The inverse-distance sum at Ga in GaH₂ from energy bounds alone

GaH₂ lies in the yz plane, with z pointing from Ga along the bisector of its two equal bonds. It has Ga–H = 1.60 Å and ∠HGaH = 120°. Ĥ is the Coulomb Hamiltonian of 5 electrons (28 more are frozen) in 6 orbitals: 8a₁² 4b₂² 9a₁¹ of Hartree–Fock (ROHF) in cc-pVDZ, and the 3 virtual combinations closest to the STO-3G space. Its rounded integrals define a finite-basis problem, not the continuum one. Energies are in mEh, with totals counted from E(ROHF) = −1924.325 Eh. The spin-averaged Fock levels are 8a₁ −563 (57% on Ga), 4b₂ −424 (60% on H), 9a₁ −122 (90% on Ga), 4b₁ 130 (100% on Ga), 10a₁ 396 (54% on Ga) and 5b₂ 489 (61% on Ga). Percentages are uncertified weights of orbitals on sets of like atoms and, below, of vectors in excitations i → a of the ROHF determinant (only the largest are listed).

ψ is the lowest of 59 ²A₁ states (in C₂v), and A is the inverse-distance sum at Ga, Σ1/r over the active electrons, with r measured from the Ga nucleus (in a₀⁻¹). Operators are projected on these states. Enclose ⟨A⟩ in ψ from the concavity of the lowest energy of Ĥ + λA, using a sharp floor under the second level and these trial states, found anew at each λ in fixed orbitals: configuration interaction truncated by excitation rank. Bounds are rounded outwards. Widths are taken from the printed bounds; other table entries, intermediate steps and diagnostics use unrounded values.

As exceptions, the worked example's bounds on ⟨A⟩, its δ, each λ* and ratios quoted in the text come from the printed numbers. The Ritz bound U is rounded up, and Temple's L down.

Shell by shell, ROHF gives 2×0.4507 (8a₁) + 2×0.3803 (4b₂) + 0.4259 (9a₁) ≈ 2.088. A's spectrum lies between A₋ = 1.752 and A₊ = 2.667. With ψ as a trial state, the lowest ²A₁ level of Ĥ + λ(A − 2.09) obeys E₀(λ) ≤ E₀(0) + λ(⟨A⟩ − 2.09). So ⟨A⟩ is enclosed by a Ritz bound U ≥ E₀(0) and Temple's L = E − σ²/(β − E) ≤ E₀(±λ), where E and σ are a trial state's mean energy and spread. β is the second level (at λ = 0, 63% 8a₁ → 9a₁) rounded down, and is proved by an untimed Cholesky factorization after lifting the lowest state. λ is in mEh per a₀⁻¹.

CISD (27 functions) has U = −29.22. At λ = 200, L = −30.017 − 36.340²/(260 + 30.017) ≈ −34.58, so ⟨A⟩ ≥ 2.09 + (−34.58 + 29.22)/200 ≈ 2.063. At λ = −200, L = −32.140 − 37.587²/(262 + 32.140) ≈ −36.95, so ⟨A⟩ ≤ 2.09 + (−29.22 + 36.95)/200 ≈ 2.129.
λ | E | σ | β | L | ⟨A⟩
−1000 | −81.15 | 55.9 | 195 | −92.46 | ≤ 2.154
−500 | −43.44 | 44.2 | 249 | −50.11 | ≤ 2.132
−200 | −32.14 | 37.6 | 262 | −36.95 | ≤ 2.129
−100 | −30.22 | 36.3 | 263 | −34.73 | ≤ 2.146
−50 | −29.61 | 35.9 | 263 | −34.02 | ≤ 2.186
0 | −29.23 | 35.7 | 263 | −33.59 | –
50 | −29.08 | 35.6 | 263 | −33.43 | ≥ 2.005
100 | −29.16 | 35.7 | 262 | −33.54 | ≥ 2.046
200 | −30.02 | 36.3 | 260 | −34.58 | ≥ 2.063
500 | −38.21 | 40.6 | 248 | −43.97 | ≥ 2.060
1000 | −70.80 | 46.7 | 219 | −78.34 | ≥ 2.040

Summed over excited states, the uncertified curvature −E₀″(0) is χ = 2×0.0323²/294 (63% 8a₁ → 9a₁) + 2×0.103²/653 (28% 8a₁ → 10a₁) + 2×0.0687²/687 (37% 8a₁ → 10a₁) + 2×0.105²/703 (58% 4b₂ → 5b₂) + … ≈ 9.51×10⁻⁵. If the uncertainty δ = U − L(0) = 4.37 and χ stayed constant, ±λ would give a width of 2δ/λ + χλ, which is least, 0.058, at λ* = √(8.74/(9.51×10⁻⁵)) ≈ 300. Of the actual 0.066, rounding aside, about 59% comes from the errors of L, 29% from curvature and the rest from the error of U.

For each trial space, trying round λ in a range set by λ*, the excitation gap and A's spread, and with the width in units of 0.00777, the distance from ROHF's 2.08778 to the uncertified true 2.09555:
trial | dimension | ms each | δ | λ* | best λ tried | lower | upper | width
ROHF | 1 | <0.1 | 120 | 1600 | 1000, −500 | 1.77 | 2.42 | 84
CIS | 7 | 0.1 | 110 | 1500 | ±1000 | 1.96 | 2.25 | 37
CISD | 27 | 0.2 | 4.4 | 300 | ±200 | 2.063 | 2.129 | 8.5
CISDT | 48 | 0.2 | 2.2 | 220 | ±200 | 2.075 | 2.117 | 5.4
CISDTQ | 58 | 0.2 | 0.033 | 26 | ±20 | 2.0929 | 2.0982 | 0.68

From CISD to CISDTQ, δ shrinks 130-fold and the width 12-fold. The ROHF value, 2.08778, is first excluded by CISDTQ, and that proves that correlation in this space raises ⟨A⟩ by 0.0051 to 0.0105 a₀⁻¹. Of the uncertified shift, 0.00777, changes of occupation (chiefly 8a₁ −0.026, 4b₂ −0.030, 4b₁ +0.011, 10a₁ +0.028 and 5b₂ +0.018) supply 0.00320. The other 0.00457 is off-diagonal, A_pq times the density matrix, with its largest terms from 8a₁–10a₁ (2×0.0977×0.0161 ≈ 0.0031), 8a₁–9a₁ (2×0.0550×0.0278 ≈ 0.0031) and 9a₁–10a₁ (2×0.0226×(−0.0202) ≈ −0.00091).

Varying Ga–H, with new orbitals but λ kept near its best value above, CISDTQ gives:
Ga–H | ROHF value | β − U | δ | λ | lower | upper
1.40 Å | 2.2434 | 353 | 0.012 | ±20 | 2.2464 | 2.2487
1.60 Å | 2.0878 | 293 | 0.033 | ±20 | 2.0929 | 2.0982
1.90 Å | 1.926 | 207 | 0.14 | ±50 | 1.937 | 1.951
2.20 Å | 1.8197 | 152 | 0.44 | 50, −100 | 1.839 | 1.866
2.60 Å | 1.7398 | 121 | 0.47 | 50, −100 | 1.770 | 1.800

So ⟨A⟩ falls at each step from 1.40 Å to 2.60 Å.